A strict-correlation bound on the ground state of seven electrons hopping on 8 sites of a triangular lattice

A finite lattice model has seven spin-½ electrons, at most two per site. Along two unit vectors at 60°, the sites are A (1,0), B (2,0), C (0,1), D (1,1), E (2,1), F (0,2), G (1,2), H (0,3):

   A B
  C D E
   F G
    H

The softened Coulomb pair energy 180/(r + 2) is rounded to w = 60, 48, 45, 39 at squared distances r² = 1, 3, 4, 7. A pair on one site has w = 90. An attraction −w to each of F, G and H (−90 on the site itself) gives the rounded site energies v = A −132, B −132, C −153, D −168, E −153, F −210, G −210, H −210. With n_i counting the particles on site i, the Hamiltonian is Ĥ = T + Σ v_i n_i + W, where W is the total repulsion and T hops with amplitude −t = −3 along the bonds AB, AC, AD, BD, BE, CD, CF, DE, DF, DG, EG, FG, FH, GH. E₀ is its lowest eigenvalue.

Bounds are rounded outwards (lower ones down, upper ones up). Gaps come from the printed numbers.

The pair energies are
   A  B  C  D  E  F  G  H
A 90 60 60 60 48 48 45 39
B    90 48 60 60 45 48 39
C       90 60 45 60 48 45
D          90 60 60 60 48
E             90 48 60 45
F                90 60 60
G                   90 60
H                      90

Upper bounds. Without hopping, a best configuration (list of occupied sites) is ACEFGHH, with repulsion 1110 and site energy −1278, so E₀ ≤ −168. A trial vector from diagonalizing 3920 states of least |S_z| gives E₀ ≤ −179.71, with ⟨n⟩ = A 0.53, B 0.53, C 0.82, D 0.10, E 0.82, F 1.11, G 1.11, H 1.98. Gaps are relative to the 11.71 that hopping gains.

Lower bounds. For any potential u, Ĥ = (T + Σ (v_i + u_i) n_i) + (W − Σ u_i n_i). The first part describes free fermions, and is at least the sum of its lowest filled levels, which are rounded down here. The second is classical, and is at least its minimum over the 1016 configurations.
1. Take u = 0. The filled levels sum to −2·216.38 − 2·207.22 − 2·207.17 − 169.27 = −1430.81. The classical minimum is 1068, at ABCEFHH (tied with ABCEGHH). So E₀ ≥ −362.81 (gap 1564%).
2. Take u = −v, which leaves bare hopping. The filled levels sum to −2·11.36 − 2·4.83 − 2·3.00 + 0.84 = −37.54. The classical minimum is 1110 − 1278 = −168, at ACEFGHH (tied with BCEFGHH). So E₀ ≥ −205.54 (gap 221%).
3. Take the mean field of the trial occupations, Σ_{j≠i} w_ij ⟨n_j⟩ + 45⟨n_i⟩, rounded and shifted: u = (0, 0, 15, 64, 15, 48, 48, 11). The filled levels sum to −2·199.53 − 2·165.19 − 2·159.43 − 140.40 = −1188.70. The classical minimum is 1119 − 201 = 918, at ACDEFGH (tied with BCDEFGH). So E₀ ≥ −270.70 (gap 777%).
4. Maximize over u, which is Kohn–Sham theory with the strictly correlated functional, and round: u = (0, 0, 19, 52, 19, 74, 74, 50). The filled levels sum to −2·160.86 − 2·142.02 − 2·137.23 − 136.49 = −1016.71. The classical minimum is 1170 − 346 = 824, at ABFFGGH (tied with ACEFGGH, ACEFGHH, ADEFFGH, ADEFGHH, BCDFGGH, BCDFGHH, BCEFFGH and BCEFGHH). So E₀ ≥ −192.71 (gap 111%).

Before u is rounded, mixtures of the free ground states and of the classical minima share one density, A 0.50, B 0.50, C 0.93, D 0.14, E 0.93, F 1.01, G 1.01, H 1.98 (uncertified). The determinant of the filled levels is itself a trial state, with energy at most −158.3, which is worse than not hopping at all. The gap of 13.00 has two sources: the trial vector lies 7.96 above step 4's sum of levels and 5.04 above its classical minimum. Eight of the vector's likeliest configurations are
configuration | repulsion W | Σu | W − Σu above its minimum | probability
ACEFGHH | 1110 | 286 | 0 | 0.293
BCEFGHH | 1110 | 286 | 0 | 0.293
AEFFGHH | 1173 | 341 | 8 | 0.063
BCFGGHH | 1173 | 341 | 8 | 0.063
ABCFGHH | 1098 | 267 | 7 | 0.024
ABEFGHH | 1098 | 267 | 7 | 0.024
ACFGGHH | 1182 | 341 | 17 | 0.024
BEFFGHH | 1182 | 341 | 17 | 0.024

Changing the hopping, with u optimized anew and each gap relative to that hopping's gain:
t | E₀ ≥, with u = 0 | E₀ ≥, best u | E₀ ≤ | gap
1 | −360.4 | −175.38 | −170.05 | 260%
3 | −362.9 | −192.71 | −179.71 | 111%
10 | −387.8 | −263.42 | −239.50 | 33%
30 | −557.5 | −496.71 | −462.72 | 12%
100 | −1390.9 | −1359.71 | −1315.74 | 3.8%